Replacing the long-range repulsion in pyridazine by a short-range lower bound

The molecule is C₄H₄N₂, with the SMILES c1ccnnc1. Its six heavy atoms, numbered in that order, have one π orbital each, and the six bonds are 1–2–3–4–5–6 and 1–6. The Hamiltonian is H = −t Σ hᵢⱼ + Σ εᵢnᵢ + U Σ nᵢ↑nᵢ↓ + Σ Vᵢⱼ(nᵢ − 1)(nⱼ − 1), where hᵢⱼ = Σσ (c†ᵢσ cⱼσ + h.c.) hops along a bond. Here t = 2.4 eV and U = 8 eV. The site energy εᵢ is −2 eV on nitrogens 4 and 5, and 0 elsewhere. The geometry is idealized as flat, with bonds of 1.4 Å and regular rings. The last sum has each pair of atoms once. At r Å apart, Vᵢⱼ is the screened form U/(2√(1 + 0.6117r²)) rounded to 0.01 eV, which at the shortest distances gives 2.70 eV at 1.40 Å, 1.87 eV at 2.42 Å and 1.66 eV at 2.80 Å.

E₀ is the lowest energy of this finite Pariser–Parr–Pople model with six π electrons. How much of the repulsion can a short-range model keep, while staying below it as an operator?

Bounds are rounded outwards (lower ones down, upper ones up), and the uniform repulsion W is rounded down. Errors come from the printed numbers.

Up to one-body terms the repulsion is ½Σᵢⱼ Vᵢⱼnᵢnⱼ, with Vᵢᵢ = U. Its rows for inequivalent atoms are:
atom 1: 8.00, 2.70, 1.87, 1.66, 1.87, 2.70
atom 3: 1.87, 2.70, 8.00, 2.70, 1.87, 1.66
atom 4: 1.66, 1.87, 2.70, 8.00, 2.70, 1.87

Put xᵢ = nᵢ − ρᵢ, with ρ = (0.96, 0.96, 0.93, 1.11, 1.11, 0.93) rounded from the symmetry-averaged density of H's numerical ground state, so that Σxᵢ = 0; all eigenvalues below are on such neutral vectors. If V − W is positive semidefinite on them, dropping ½x·(V − W)x can only lower the energy. This is Onsager's argument, and it leaves the repulsion W and a one-body potential. The simpler model's ground state, tried in the full H, also gives an upper bound. A uniform on-site W can be as large as V's least eigenvalue, 4.680 eV, whose charge pattern is (0.41, −0.41, 0.41, −0.41, 0.41, −0.41). With W = 4.68 eV, the dropped term's mean in H's numerical ground state is spread over V's eigenvectors as follows.

eigenvalue v | ⟨x²⟩ along it | ½(v − 4.68)⟨x²⟩
4.680 | 0.6610 | 0.000
5.090 (2 modes together) | 0.9672 | 0.198
7.170 (2 modes together) | 0.4531 | 0.564

A small semidefinite program then chooses a W that is positive semidefinite on neutral vectors and makes that mean nearly least, and V − W ⪰ 0 is checked exactly after rounding. An on-site W tuned in the same way gave about the same mean as the uniform one, and is left out. The table has one entry of each symmetry class where W isn't 0.

atom or pair | V | W up to one bond
1 | 8.00 | 6.13
3 | 8.00 | 6.13
4 | 8.00 | 6.13
1–2 | 2.70 | 1.04
1–6 | 2.70 | 1.04
3–4 | 2.70 | 1.04
4–5 | 2.70 | 1.04

Each interacting model's energy is certified by Cholesky factorization in every spin sector, in about 0.07 s. The best determinant found gives −15.328 eV, which is 1.197 eV above the last row's upper bound. Errors are measured from that bound, as shares of this correlation energy.

W | largest eigenvalue of V − W | dropped term's mean in H's state | Σ⟨nᵢ↑nᵢ↓⟩ in the simpler model | E₀ ≥ | E₀ ≤ | lower bound's error
none (Hartree) | 7.17 | 5.633 | 1.51 | −23.405 | −15.311 | 575%
uniform on-site | 2.49 | 0.762 | 1.12 | −17.333 | −16.477 | 68%
up to one bond | 0.63 | 0.208 | 1.08 | −16.740 | −16.519 | 18%
all of V | 0.00 | 0.000 | 1.06 | −16.526 | −16.525 | –

Cutting V off in the fluctuations x, while keeping the one-body potential, isn't safe. Taking U alone or U and the bonds' Vᵢⱼ as W leaves least eigenvalues of −3.32 and −3.53 eV in V − W, and gives energies of about −14.144 and −16.437 eV, both above E₀.